Weighted clusters for the spin-1 Heisenberg model on the Cairo pentagonal lattice, J = (1, 1)

Spins 1 sit on the infinite Cairo pentagonal lattice (the dual of the tiling 3².4.3.4). Its 2D cell has six sites (A1, A2, B1 to B4), and B2(0,−1) is B2 shifted by (0,−1) cells. Each cell's ten bonds form two symmetry classes:
class 1, J₁ = 1: A1–B1, A1–B2(0,−1), A1–B3, A1–B4, A2–B1(1,0), A2–B2, A2–B3, A2–B4(1,1) (making a connected net)
class 2, J₂ = 1: B1–B2, B3–B4(1,0) (making dimers)
H = Σ J Sᵢ·Sⱼ counts each bond once, with ħ = 1. Bound the ground-state energy per site, e.

Bounds are rounded outwards (lower ones down, upper ones up). Unless stated otherwise, gaps and percentages come from the printed numbers.

Let c₁, c₂ be the means of ⟨S·S⟩ over each class. Then e = (4/3)c₁ + (1/3)c₂. Adding angular momenta shows 2c₁ + c₂ ≥ −4 on a three-arm star (B1, A1, B2, A2(−1,0)) and 4c₁ ≥ −5 on a four-arm star (A1, B1, B3, B4, B2(0,−1)). Multiplying by 1/3 and 1/6 and summing gives e ≥ −2.1667.

Any state bounds e from above. These repeat a unit along the given cell vectors, perhaps with commuting or disjoint gates on top, so that interval arithmetic can evaluate them on the infinite lattice.
optimized unit | repeated by | e ≤
twelve unentangled spins | (1,1) (1,−1) | −1.2761
twelve spins with 20 commuting gates exp(−iθSᶻSᶻ), one a bond, in local axes | (1,1) (1,−1) | −1.5429
one 9-site, one 8-site and one 7-site cluster | (2,−2) (1,1) | −1.4940
one 9-site, one 8-site and one 7-site cluster joined by eight 3-site gates | (2,−2) (1,1) | −1.5963

For Anderson's cluster bound, spread one cell's total couplings, 8 for c₁ and 2 for c₂, over the matching terms in a cluster, to make an operator W. Averaged over its symmetry copies, ⟨W⟩ = 6e in the ground state, so e ≥ λ/6 for its lowest eigenvalue λ. The weights can be tuned, and other terms added with weights that cancel over equivalent places, since neither changes that average. These are six of 40 clusters tried with tuned weights, each the best trade-off of bound and simplicity in its size range, except III, picked as a weaker contrast:
I, B1 with its three neighbours: B1, B2, A1, A2(−1,0)
II, B1 with two of its three neighbours and two further sites: B1, A1, A2(−1,0), B4, B3(−1,0)
III, a class-2 bond with its four neighbours: B1, B2, A1, A2, A1(0,1), A2(−1,0)
IV, B1 with two of its three neighbours and four further sites: B1, A1, A2(−1,0), B4, B3(−1,0), B2(−1,0), B2(0,−1)
V, a class-2 bond with its four neighbours and two further sites: B1, B2, A1, A2, A1(0,1), A2(−1,0), B3, B4(0,1)
VI, B1 with its three neighbours and six further sites: B1, B2, A1, A2(−1,0), B3, B4(0,1), A2, A1(0,1), B4, B3(−1,0)

The table has certified lower bounds on e, with the number of free weights in brackets. The gap is from a row's best bound to the best trial state's energy, relative to that energy's magnitude, 1.5963.
cluster | sites | bonds by class | equal weights | tuned weights | added pair terms | added four-site terms | gap | seconds
I | 4 | 2+1 | −2.2653 | none free | none free | none free | 42% | <0.1
II | 5 | 4+1 | −2.1771 | −2.1771 (1) | −2.1771 (2) | none free | 36% | 0.1
III | 6 | 4+1 | −2.2653 | none free | −1.8739 (2) | none free | 17% | 0.2
IV | 7 | 6+1 | −2.0847 | −1.9953 (2) | −1.9340 (6) | none free | 21% | 0.2
V | 8 | 8+1 | −1.9623 | −1.9545 (1) | −1.8513 (4) | none free | 16% | 0.4
VI | 10 | 10+2 | −1.9110 | −1.8479 (5) | −1.7806 (24) | not run | 12% | 19
On VI, tuned weights close 20% of the gap from −1.9110 and added pair terms 21%.

Number the sites of VI from 1 to 10. Each row's terms share its weight evenly.
for | terms | equal weight | mean in a ground state of that W | tuned weight
c₁ | 1–3, 1–4 | 1.6 | −0.900 | 2.72
c₁ | 2–7, 2–8 | 1.6 | −1.082 | 1.45
c₁ | 3–5, 4–6 | 1.6 | −1.090 | 1.39
c₁ | 3–9, 4–10 | 1.6 | −0.974 | 1.41
c₁ | 5–7, 6–8 | 1.6 | −1.409 | 1.03
c₂ | 1–2 | 1 | −1.100 | 1.44
c₂ | 9–10 | 1 | −1.637 | 0.56
Equal weights let c₁ be −1.409 on 5–7 but −0.900 on the equivalent 1–3. Tuning gives these two terms the weights 0.52 and 1.4, and both means become −1.098 in a mixture of the tuned W's lowest states. For total Sᶻ = 0, 1, 2, 3, 4, W's lowest levels are −11.0873, −11.0873, −10.5915, −10.0482, −9.3555, and no other sector goes below the least of them. With these rounded weights, interval Cholesky factorization proves W ≥ −11.0873, so e ≥ −1.8479.

That optimum still tells apart operators that the lattice makes equivalent. Added terms equalize the sets (a), (b) and (c) in turn, each the best of up to four tried, using eight of the 19 further free weights.
set | added terms | mean just before its turn | weight
(a) | S·S on 1–7, 1–8 | 0.414 | −0.01
(a) | S·S on 2–3, 2–4 | 0.497 | 0.54
(a) | S·S on 3–10, 4–9 | 0.107 | −0.53
(b) | (S·S)² on 1–3, 1–4 | 1.893 | −0.21
(b) | (S·S)² on 2–7, 2–8 | 1.875 | −0.02
(b) | (S·S)² on 3–5, 4–6 | 1.898 | 0.17
(b) | (S·S)² on 3–9, 4–10 | 1.934 | 0.35
(b) | (S·S)² on 5–7, 6–8 | 1.622 | −0.29
(c) | S·S on 3–4 | 0.175 | 0.18
(c) | S·S on 3–7, 4–8 | 0.055 | −0.4
(c) | S·S on 7–8 | 0.364 | 0.22
The seven earlier weights are now 3.29, 1.96, 1.24, 1.33, 0.18, 2.04, −0.04. With this rounding, W ≥ −10.7249, so e ≥ −1.7875, a gain of 0.0604. With unrounded weights, the three steps bring 77%, 12% and 11% of the gain. The table's −1.7806 comes from a separate certificate, with all 24 free weights tuned to seven decimals.

The best lower bound is the table's entry for VI with added pair terms, whose certificate isn't printed. So −1.7806 ≤ e ≤ −1.5963, which is 0.3202 to 0.5045 below the unentangled state's −1.2761. Diagonalizing 12 sites with periods (1,1) (1,−1) gives an uncertified −1.7088.
uncertified mean | optimum of cluster VI | best trial state | difference × coefficient in e
c₁ | −1.0346 | −0.8696 | 0.2200
c₂ | −1.2033 | −1.3109 | −0.0359
The last column adds up to 0.1841, which differs from cluster VI's gap of 0.1843 owing to rounding.

Retuning cluster V, without added terms, at other values of J₂ gives these bounds, beside its uncertified means:
J₂ | e ≥ | c₁ | c₂
0.25 | −1.8415 | −1.41 | 0.48
0.5 | −1.8263 | −1.34 | −0.22
0.75 | −1.8725 | −1.25 | −0.82
1.25 | −2.0545 | −1.14 | −1.27
1.5 | −2.1647 | −1.11 | −1.37
2 | −2.4033 | −1.06 | −1.48
Used as a trial state at another J₂, the original ground state has energy e + ((1/3)c₂)(J₂ − 1), which can't be below that row's bound. Since e ≤ −1.5963, J₂ = 0.25 gives c₂ ≤ (−1.8415 + 1.5963)/(−0.25) ≤ 0.981.